Boundary terms in a cluster bound for the spinless t–V model on the two-leg ladder at n = 1/6

Spinless fermions move on an infinite one-dimensional lattice with sites A and B in each cell. Each cell's bonds, with the far end's cell offset in brackets, are of two types:
  α (legs): A–A(1), B–B(1), with t = 1, V = −0.5
  β (rungs): A–B, with t = 0.7, V = −0.35
Each site has three bonds.

  H = Σ_bonds [−t T_ij + V n_i n_j],

with T_ij = c†_i c_j + h.c. and n_i = c†_i c_i. There are n = 1/6 fermions per site, or 1/3 per cell, and e is the ground-state energy per site.

Take the cluster A0 B0 A1 B1 A2 B2 A3, with sites numbered 1 to 7 in that order. Sites are named by position, so B1 is site B of cell 1. Which equalities between the means of equivalent operators raise its lower bound on e most, starting from equal weights?

Bounds are rounded outwards (lower ones down, upper ones up). Gaps and percentages come from the printed numbers.

Averaging a ground state over the lattice's symmetries keeps its energy and gives equivalent terms equal means. All sites are equivalent. So if a cluster operator h has the same total coefficient, for each type of term, as one cell of H − μ Σ n_i, then 2e − (1/3)μ = ⟨h⟩, which is at least the lowest level λ of h over all sectors of particle number. Each bound has its own best μ, and a cluster's means refer to a mixture of the lowest states of h with the right density. The cluster has the bonds α 13 24 35 46 57, β 12 34 56. Equal weights give
  h = −0.4(T_13 + T_24 + T_35 + T_46 + T_57) − (7/30)(T_12 + T_34 + T_56) − 0.2(n_1 n_3 + n_2 n_4 + n_3 n_5 + n_4 n_6 + n_5 n_7) − (7/60)(n_1 n_2 + n_3 n_4 + n_5 n_6) − μ[(2/7)(n_1 + n_2 + n_3 + n_4 + n_5 + n_6 + n_7)],
and e ≥ −0.4542 at μ ≈ −1.65. The largest sector has 35 states. Some of the means that should agree are (uncertified)
  T_13 0.319, T_24 0.345, T_35 0.462, T_46 0.327, T_57 0.267;
  T_12 0.215, T_34 0.426, T_56 0.276;
  n_1 0.108, n_2 0.129, n_3 0.253, n_4 0.238, n_5 0.238, n_6 0.120, n_7 0.081.

Upper bounds come from trial states. Uncorrelated sites, filled at random, have energy −0.01875. A Hartree–Fock state with about equal densities on all sites gives e ≤ −0.3967. Matrix-product states of bond dimension 16 and 100 give e ≤ −0.3971 and −0.3972. A gap is the distance from a lower bound to −0.3972, relative to the energy −0.01875 + 0.3972 ≈ 0.3785 gained over the uncorrelated sites.

If operators F and G are equivalent in the lattice, a multiple of F − G may be added to h, and the best one forces ⟨F⟩ = ⟨G⟩. For the five types of operator whose means disagree most, among simple ones on up to three orbitals, imposing just the most violated relation gives
  T_36 − T_67, with mean 0.213: e ≥ −0.4445;
  T_34 − T_12, with mean 0.211: e ≥ −0.4466;
  T_35 − T_57, with mean 0.195: e ≥ −0.4475;
  n_3 − n_7, with mean 0.172: e ≥ −0.4447;
  T_16 − T_47, with mean 0.114: e ≥ −0.4520.
Each step below makes such trials and keeps the best, reoptimizing all coefficients. An arrow is a translation, and ~ another symmetry.
step | F | G | their sites | ⟨F⟩, ⟨G⟩ before | both after | lower bound | its rise as a share of the starting gap
1 | T_36 | T_67 | A1 B2 ~ B2 A3 | 0.335, 0.122 | 0.228 | −0.4445 | 17%
2 | T_45 | T_67 | B1 A2 → B2 A3 | 0.374, 0.228 | 0.294 | −0.4390 | 10%
3 | n_5 | n_2 | A2 ~ B0 | 0.229, 0.106 | 0.160 | −0.4358 | 5.6%
4 | n_4 | n_7 | B1 ~ A3 | 0.223, 0.124 | 0.170 | −0.4332 | 4.6%
5 | T_57 | T_46 | A2 A3 ~ B1 B2 | 0.344, 0.250 | 0.303 | −0.4305 | 4.7%
6 | n_3 | n_1 | A1 → A0 | 0.206, 0.140 | 0.175 | −0.4287 | 3.2%
7 | T_13 | T_35 | A0 A1 → A1 A2 | 0.336, 0.294 | 0.295 | −0.4282 | 0.9%
8 | T_26 | T_15 | B0 B2 ~ A0 A2 | 0.260, 0.226 | 0.242 | −0.4279 | 0.5%
9 | T_16 | T_47 | A0 B2 ~ B1 A3 | 0.248, 0.234 | 0.241 | −0.4279 | 0%
10 | T_47 | T_25 | B1 A3 → B0 A2 | 0.241, 0.236 | 0.239 | −0.4279 | 0%

Steps 1, 2, 8, 9 and 10 bring in operators that h did not contain. Rounded to three decimals, the final certificate, at μ = −1.701, adds to h
  0.059(T_36 − T_67) + 0.067(T_45 − T_67) + 0.128(n_5 − n_2) + 0.285(n_4 − n_7) + 0.133(T_57 − T_46) + 0.154(n_3 − n_1) + 0.064(T_13 − T_35) + 0.033(T_26 − T_15) + 0.019(T_16 − T_47) + 0.006(T_47 − T_25).
With 0, 1, 2, … fermions the lowest levels are about 0.00, −0.289, −0.288, −0.257, −0.02, 0.41, 0.98, 2.05. The proved minimum gives e ≥ [−0.2887 − 1.701 × 1/3]/2 ≥ −0.4279.

Optimizing the weights of H's terms imposes 18 relations and gives −0.4293. Whole families add to that:
family | more relations | lower bound | share of that gap closed
+ n_i n_j | 8 | −0.4277 | 5.0%
+ T_ij | 8 | −0.4278 | 4.7%
+ the families on up to two orbitals together | 16 | −0.4277 | 5.0%
+ the families on up to three orbitals together | 118 | −0.4276 | 5.3%
The single families' largest mismatches at the optimized weights are n_4 n_7 0.017 against n_1 n_6 0.004; T_16 0.300 against T_47 0.200.
The family n_k n_i n_j, with 25 relations, gains next to nothing alone and has no row. The last row includes 77 relations from families that were not tried alone. The last row took 0.5 s from a warm start, and the ten chosen relations reach 99% of its gain over their starting point.

The gap 0.0304 of the best bound splits among the terms of H by the difference of their uncertified means:
term | coefficient per site | mean in the bound | in the best trial state | part of the gap
T_ij on α bonds | −1 | 0.30889 | 0.27530 | 0.0336
n_i n_j on α bonds | −0.5 | 0.00394 | 0.01081 | −0.0034
T_ij on β bonds | −0.35 | 0.33333 | 0.33285 | 0.0002
n_i n_j on β bonds | −0.175 | 0.00000 | 0.00000 | 0.0000

Result: −0.4276 ≤ e ≤ −0.3972, a gap of 8.0%. The lower bound comes from adding the families on up to three orbitals together, by a separate certificate that is not shown.